Density-matrix bounds for HNNC as N1–N2–C bends, (7e, 6o)

The model geometry is planar Cs, with these bond lengths in Å: N1–N2 1.28; C–N2 1.19; N1–H 1.00. Angles: N1–N2–C 180°, H–N1–N2 112°. From there the angle N1–N2–C is set to θ = 105°, 120°, 135°, 150°, 165° and 180°, the two arms turning rigidly in the molecular plane, so that the dihedral H–N1–N2–C is 0°. At each point H is the Coulomb Hamiltonian of 7 electrons in the 6 natural orbitals of a ²A″ CASSCF/def2-SVP solution, with 7 inner orbitals (7 a′) kept full. This finite model is defined by its integrals in double precision, and its lower bounds say nothing about the continuum.

Orbitals at 165° (Cs labels; main atomic weights):
1 (a′): on C; C 2s 67%, C 2p 30%
2 (a″): π(N1–N2, C–N2); N2 2p 65%, C 2p 22%
3 (a′): in-plane π(C–N2); N2 2p 61%, C 2p 33%
4 (a″): π on N1; N1 2p 80%, C 2p 17%
5 (a′): in-plane π*(C–N2); C 2p 64%, N2 2p 30%
6 (a″): π*(C–N2); C 2p 60%, N2 2p 32%

E(θ) is H's lowest doublet eigenvalue, in millihartree (mEh) from −147.096 hartree. The correlation energy will mean its depth below Φ, the high-spin determinant of these orbitals with most weight in that state. How do the lower bounds hold up along this path, and what do they prove about its shape?

Energy bounds are rounded outwards (lower ones down, upper ones up). The gaps and percentages that follow come from the printed numbers.

⟨H⟩ is linear in the one- and two-electron density matrices (the moments), so its minimum under conditions that every state obeys is a lower bound, here certified in interval arithmetic. The minimizing moments are called the optimum. With annihilators a, occupations n = a†a and their total N, ⟨B†B⟩ ≥ 0 for any linear combination B of monomials aa (D), a†a† (Q) or a†a (G). For aaa (T1) or a†aa (T2), the three-electron terms cancel in ⟨B†B + BB†⟩ ≥ 0. With S_z = S = 1/2, the sum rules are ⟨X(N↑ − 4)⟩ = ⟨X(N↓ − 3)⟩ = ⟨XS₊⟩ = 0 for X = 1 or a†a.

Full CI gives the trial state Ψ (²A″), which is numerically exact, so the gaps below are the lower bounds' own slack.
θ | natural occupations | weight of Φ | correlation energy | E ≤
105° | 1.98 1.96 1.94 1.00 0.07 0.05 | 0.93 | 71.1 | −6.913
120° | 1.98 1.95 1.94 1.00 0.07 0.06 | 0.93 | 81.8 | −37.330
135° | 1.98 1.95 1.94 1.00 0.07 0.07 | 0.93 | 85.4 | −60.860
150° | 1.98 1.95 1.94 1.00 0.07 0.06 | 0.93 | 85.0 | −75.483
165° | 1.98 1.95 1.94 1.00 0.06 0.06 | 0.93 | 83.3 | −83.035
180° | 1.98 1.95 1.95 1.00 0.06 0.06 | 0.93 | 81.9 | −85.995

Lower bounds, with each gap as a share of the correlation energy:
θ | DQ | DQG | DQG+T1 | DQG+T1+T2
105° | −216 (294%) | −14.31 (10%) | −9.26 (3.3%) | −7.122 (0.29%)
120° | −291 (310%) | −45.35 (9.8%) | −40.46 (3.8%) | −37.752 (0.52%)
135° | −341 (328%) | −68.83 (9.3%) | −64.13 (3.8%) | −61.361 (0.59%)
150° | −369 (345%) | −83.04 (8.9%) | −78.61 (3.7%) | −75.995 (0.60%)
165° | −385 (363%) | −90.07 (8.4%) | −85.98 (3.5%) | −83.532 (0.60%)
180° | −392 (374%) | −92.60 (8.1%) | −88.83 (3.5%) | −86.481 (0.59%)
mean seconds | 0.3 | 0.5 | 1.1 | 5.4

Next is the DQG optimum, uncertified. An eigenvalue is the least value of a condition's mean square over B with coefficients of norm 1 (– if above −10⁻⁵).
θ | DQG gap | largest difference from Ψ's occupations | T1 eigenvalue | T2 eigenvalue | gap closed by T1
105° | 7.397 | 0.011 | −0.010 | −0.016 | 68%
120° | 8.02 | 0.013 | −0.011 | −0.016 | 61%
135° | 7.97 | 0.013 | −0.010 | −0.016 | 59%
150° | 7.557 | 0.013 | −0.010 | −0.016 | 59%
165° | 7.035 | 0.012 | −0.0098 | −0.015 | 58%
180° | 6.605 | 0.011 | −0.0091 | −0.015 | 57%

At 105°, Ψ has the leading weights |222100⟩ 0.935, |221110⟩ 0.014, |211111⟩ 0.013 (digits are occupations of that point's natural orbitals, in order). The DQG optimum violates T1, for example on orbitals 1 [on C], 2 [on N2] and 6 [mixed]. Take B₁ = a₂↓a₁↓a₁↑ and B₂ = a₆↓a₆↑a₂↓ (braces are anticommutators).
rounded mean of | Ψ | DQG
{B₁†, B₁} = n₁↑n₁↓n₂↓ + (1−n₁↑)(1−n₁↓)(1−n₂↓) = 1 − n₁↑ − n₁↓ − n₂↓ + n₁↑n₁↓ + n₁↑n₂↓ + n₁↓n₂↓ | 0.971 | 0.976
{B₂†, B₂} = n₂↓n₆↑n₆↓ + (1−n₂↓)(1−n₆↑)(1−n₆↓) | 0.007 | 0.004
{B₁†, B₂} = [n₂↓ + (1−n₂↓)]a†₁↑a†₁↓a₆↓a₆↑ = a†₁↑a†₁↓a₆↓a₆↑ | −0.074 | −0.088
In the last column the cross term's size exceeds the Cauchy–Schwarz limit √(0.976×0.004) = 0.062. For B = B₁ + 8B₂, ⟨B†B + BB†⟩ = 0.976 + 64×0.004 − 16×0.088 = −0.176, against 0.235 in Ψ. Alone, this 2×2 block, the better of two tried, gives E ≥ −14.19, closing 1.6% of the gap.

At 120°, where the DQG gap is largest in mEh, Ψ has the leading weights |222100⟩ 0.928, |211111⟩ 0.016, |202102⟩ 0.014. The DQG optimum violates T2, for example on orbitals 3 [π(N1–N2, C–N2)], 4 [π on N1] and 5 [π*(C–N2)]. Take B₁ = a†₄↑a₅↓a₄↓ and B₂ = a†₅↑a₅↓a₃↓.
rounded mean of | Ψ | DQG
{B₁†, B₁} = (1−n₄↑)n₄↓n₅↓ + n₄↑(1−n₄↓)(1−n₅↓) = n₄↑ − n₄↑n₄↓ − n₄↑n₅↓ + n₄↓n₅↓ | 0.959 | 0.957
{B₂†, B₂} = n₃↓(1−n₅↑)n₅↓ + (1−n₃↓)n₅↑(1−n₅↓) | 0.011 | 0.007
{B₁†, B₂} = −[n₅↓ + (1−n₅↓)]a†₄↓a†₅↑a₄↑a₃↓ = −a†₄↓a†₅↑a₄↑a₃↓ | 0.095 | 0.108
In the last column the cross term's size exceeds the Cauchy–Schwarz limit √(0.957×0.007) = 0.082. For B = B₁ − 7B₂, ⟨B†B + BB†⟩ = 0.957 + 49×0.007 − 14×0.108 = −0.212, against 0.168 in Ψ. Alone, this 2×2 block gives E ≥ −45.10, closing 3.1% of the gap.

That optimum also violates T1, for example on orbitals 1 [on C], 3 [π(N1–N2, C–N2)], 4 [π on N1] and 5 [π*(C–N2)]. Take B₁ = a₄↑a₃↓a₁↓ and B₂ = a₅↑a₄↓a₁↓.
rounded mean of | Ψ | DQG
{B₁†, B₁} = n₁↓n₃↓n₄↑ + (1−n₁↓)(1−n₃↓)(1−n₄↑) = 1 − n₁↓ − n₃↓ − n₄↑ + n₁↓n₃↓ + n₁↓n₄↑ + n₃↓n₄↑ | 0.956 | 0.957
{B₂†, B₂} = n₁↓n₄↓n₅↑ + (1−n₁↓)(1−n₄↓)(1−n₅↑) | 0.014 | 0.008
{B₁†, B₂} = [n₁↓ + (1−n₁↓)]a†₃↓a†₄↑a₅↑a₄↓ = a†₃↓a†₄↑a₅↑a₄↓ | −0.095 | −0.108
In the last column the cross term's size exceeds the Cauchy–Schwarz limit √(0.957×0.008) = 0.087. For B = B₁ + 7B₂, ⟨B†B + BB†⟩ = 0.957 + 49×0.008 − 14×0.108 = −0.163, against 0.312 in Ψ. Alone, this 2×2 block gives E ≥ −45.26, closing 1.1% of the gap.

At 165°, Ψ has the leading weights |222100⟩ 0.930, |220120⟩ 0.017, |211111⟩ 0.016. The DQG optimum violates T2, for example on orbitals 2 [π(N1–N2, C–N2)], 4 [π on N1] and 6 [π*(C–N2)]. Take B₁ = a†₄↑a₆↓a₄↓ and B₂ = a†₆↑a₆↓a₂↓.
rounded mean of | Ψ | DQG
{B₁†, B₁} = (1−n₄↑)n₄↓n₆↓ + n₄↑(1−n₄↓)(1−n₆↓) = n₄↑ − n₄↑n₄↓ − n₄↑n₆↓ + n₄↓n₆↓ | 0.962 | 0.960
{B₂†, B₂} = n₂↓(1−n₆↑)n₆↓ + (1−n₂↓)n₆↑(1−n₆↓) | 0.010 | 0.006
{B₁†, B₂} = −[n₆↓ + (1−n₆↓)]a†₄↓a†₆↑a₄↑a₂↓ = −a†₄↓a†₆↑a₄↑a₂↓ | 0.093 | 0.105
In the last column the cross term's size exceeds the Cauchy–Schwarz limit √(0.960×0.006) = 0.076. For B = B₁ − 7B₂, ⟨B†B + BB†⟩ = 0.960 + 49×0.006 − 14×0.105 = −0.216, against 0.150 in Ψ. Alone, this 2×2 block gives E ≥ −89.80, closing 3.8% of the gap.

That optimum also violates T1, for example on orbitals 1 [on C], 2 [π(N1–N2, C–N2)], 4 [π on N1] and 6 [π*(C–N2)]. Take B₁ = a₄↑a₂↓a₁↓ and B₂ = a₆↑a₄↓a₁↓.
rounded mean of | Ψ | DQG
{B₁†, B₁} = n₁↓n₂↓n₄↑ + (1−n₁↓)(1−n₂↓)(1−n₄↑) = 1 − n₁↓ − n₂↓ − n₄↑ + n₁↓n₂↓ + n₁↓n₄↑ + n₂↓n₄↑ | 0.959 | 0.961
{B₂†, B₂} = n₁↓n₄↓n₆↑ + (1−n₁↓)(1−n₄↓)(1−n₆↑) | 0.012 | 0.005
{B₁†, B₂} = [n₁↓ + (1−n₁↓)]a†₂↓a†₄↑a₆↑a₄↓ = a†₂↓a†₄↑a₆↑a₄↓ | −0.093 | −0.105
In the last column the cross term's size exceeds the Cauchy–Schwarz limit √(0.961×0.005) = 0.069. For B = B₁ + 7B₂, ⟨B†B + BB†⟩ = 0.961 + 49×0.005 − 14×0.105 = −0.264, against 0.245 in Ψ. Alone, this 2×2 block gives E ≥ −89.87, closing 2.8% of the gap.

One point's lower bound and another's upper bound enclose E(105°) − E(180°), which the trial energies put at 79.082.
conditions | at least | at most | width over that
DQG | −14.31 − (−85.995) = 71.685 | −6.913 − (−92.60) = 85.687 | 18%
DQG+T1 | −9.26 − (−85.995) = 76.735 | −6.913 − (−88.83) = 81.917 | 6.6%
DQG+T1+T2 | −7.122 − (−85.995) = 78.873 | −6.913 − (−86.481) = 79.568 | 0.88%
DQG+T1 proves that 180° is the lowest of these points in this orbital space, whereas DQG cannot rule out 165°.